Temple and Schur bounds for Fe₄ as a sulfide-bridged cubane

Sites 1, 3 are Fe²⁺ (s = 2); sites 2, 4 are Fe³⁺ (s = 5/2). H = Σ J Sᵢ·Sⱼ over 6 bonds (model values, cm⁻¹):
J = 450 on 2–4
J = 150 on 1–2, 1–4, 3–4
J = 130 on 2–3
J = 45 on 1–3
Bound E(S), the lowest energy of total spin S, and find the ground state's spin.

Bounds are rounded outwards (lower ones down, upper ones up), and the squared elements w and the terms of Schur's sum are rounded up. Errors and differences come from the printed numbers.

With S(…) summing spins, H is H₀ = 45 S₁·S₃ + 450 S₂·S₄ + 150 S(1,3)·S(2,4) plus V = −20 S₂·S₃. If S(1,3) and S(2,4) have spins a and b, H₀ has Kambe's levels ε = −52.5 a(a+1) + 150 b(b+1) + 75 S(S+1) − 4207.5. Also −20 S₂·S₃ ≥ −20×(5/2)×2 = −100.

By Weyl, a sector's nth level is at least its nth ε − 100; ρ is this bound for n = 2. Its first Kambe state has ⟨H⟩ = η ≥ E, where each bond of V adds J × projection factors × the dot product of the groups it joins. V's squared elements w to other states follow from 6j symbols, and only nonzero ones are listed. Temple gives E ≥ η − Σw/(ρ − η) if η < ρ. The Schur complement gives E ≥ L if L < ρ and Σ w/(ε − 100 − L) ≤ η − L.

S = 0, 5 multiplets: (a, b) = (0, 0) at ε = −4207.5, (1, 1) at −4012.5, (2, 2) at −3622.5, (3, 3) at −3037.5, …
  η = −4207.5 + 0 = −4207.5, and ρ = −4112.5.
  To (1, 1) at −4012.5: w = 20²×35/2 = 7000
  Temple: E ≥ −4207.5 − 7000/95 ≥ −4281.2.
  Schur: L = −4256.3 works, as 7000/143.8 ≤ 48.68 ≤ 48.8.

S = 1, 13 multiplets: (a, b) = (1, 0) at ε = −4162.5, (2, 1) at −4072.5, (1, 1) at −3862.5, (3, 2) at −3787.5, …
  η = −4162.5 + 0 = −4162.5, and ρ = −4172.5.
  To (2, 1) at −4072.5: w = 20²×245/24 < 4084
  To (1, 1) at −3862.5: w = 20²×35/24 < 583.4
  To (0, 1) at −3757.5: w = 20²×35/6 < 2334
  Temple fails, as η ≥ ρ.
  Schur: L = −4235.6 works, as 4084/63.1 + 583.4/273.1 + 2334/378.1 ≤ 64.73 + 2.14 + 6.18 = 73.05 ≤ 73.1.

S = 2, 18 multiplets: (a, b) = (3, 1) at ε = −4087.5, (2, 0) at −4072.5, (4, 2) at −3907.5, (2, 1) at −3772.5, …
  η = −4087.5 − 20×(1/2)×(1/2)×(−4) = −4067.5, and ρ = −4172.5.
  To (2, 0) at −4072.5: w = 20²×7 = 2800
  To (4, 2) at −3907.5: w = 20²×144/35 < 1646
  To (2, 1) at −3772.5: w = 20²×2/5 = 160
  To (3, 2) at −3487.5: w = 20²×16/5 = 1280
  To (2, 2) at −3172.5: w = 20²×64/175 < 146.3
  Temple fails, as η ≥ ρ.
  Schur: L = −4196.4 works, as 2800/23.9 + 1646/188.9 + 160/323.9 + 1280/608.9 + 146.3/923.9 ≤ 117.16 + 8.72 + 0.5 + 2.11 + 0.16 = 128.65 ≤ 128.9. Weyl's −4187.5 is better.

Diagonalization certifies −4238.115 ≤ E(0) ≤ −4238.114. Errors from that upper end, relative to η − E ≈ −4207.5 + 4238.114 = 30.614, with Schur and Ritz keeping the lowest Kambe states exactly:
  Weyl: ≥ −4307.5 (227%)
  Temple: ≥ −4281.2 (141%)
  1 state: ≥ −4256.3 (59%), ≤ −4207.5 (100%)
  2 states: ≥ −4238.32 (0.67%), ≤ −4237.31 (2.6%)
  3 states: ≥ −4238.115 (<0.01%), ≤ −4238.111 (<0.01%)
Second-order perturbation theory, −4207.5 − 7000/195 ≈ −4243.4, is too low by 17% of η − E.

For other spins Weyl gives E(3) ≥ −4157.5 from (4, 1), E(4) ≥ −3857.5 from (4, 0), E(5) ≥ −2807.5 from (4, 1), and no less for the rest. So S = 0 is lowest, by between −4235.6 + 4238.114 = 2.514 and −4162.5 + 4238.115 = 75.615 cm⁻¹.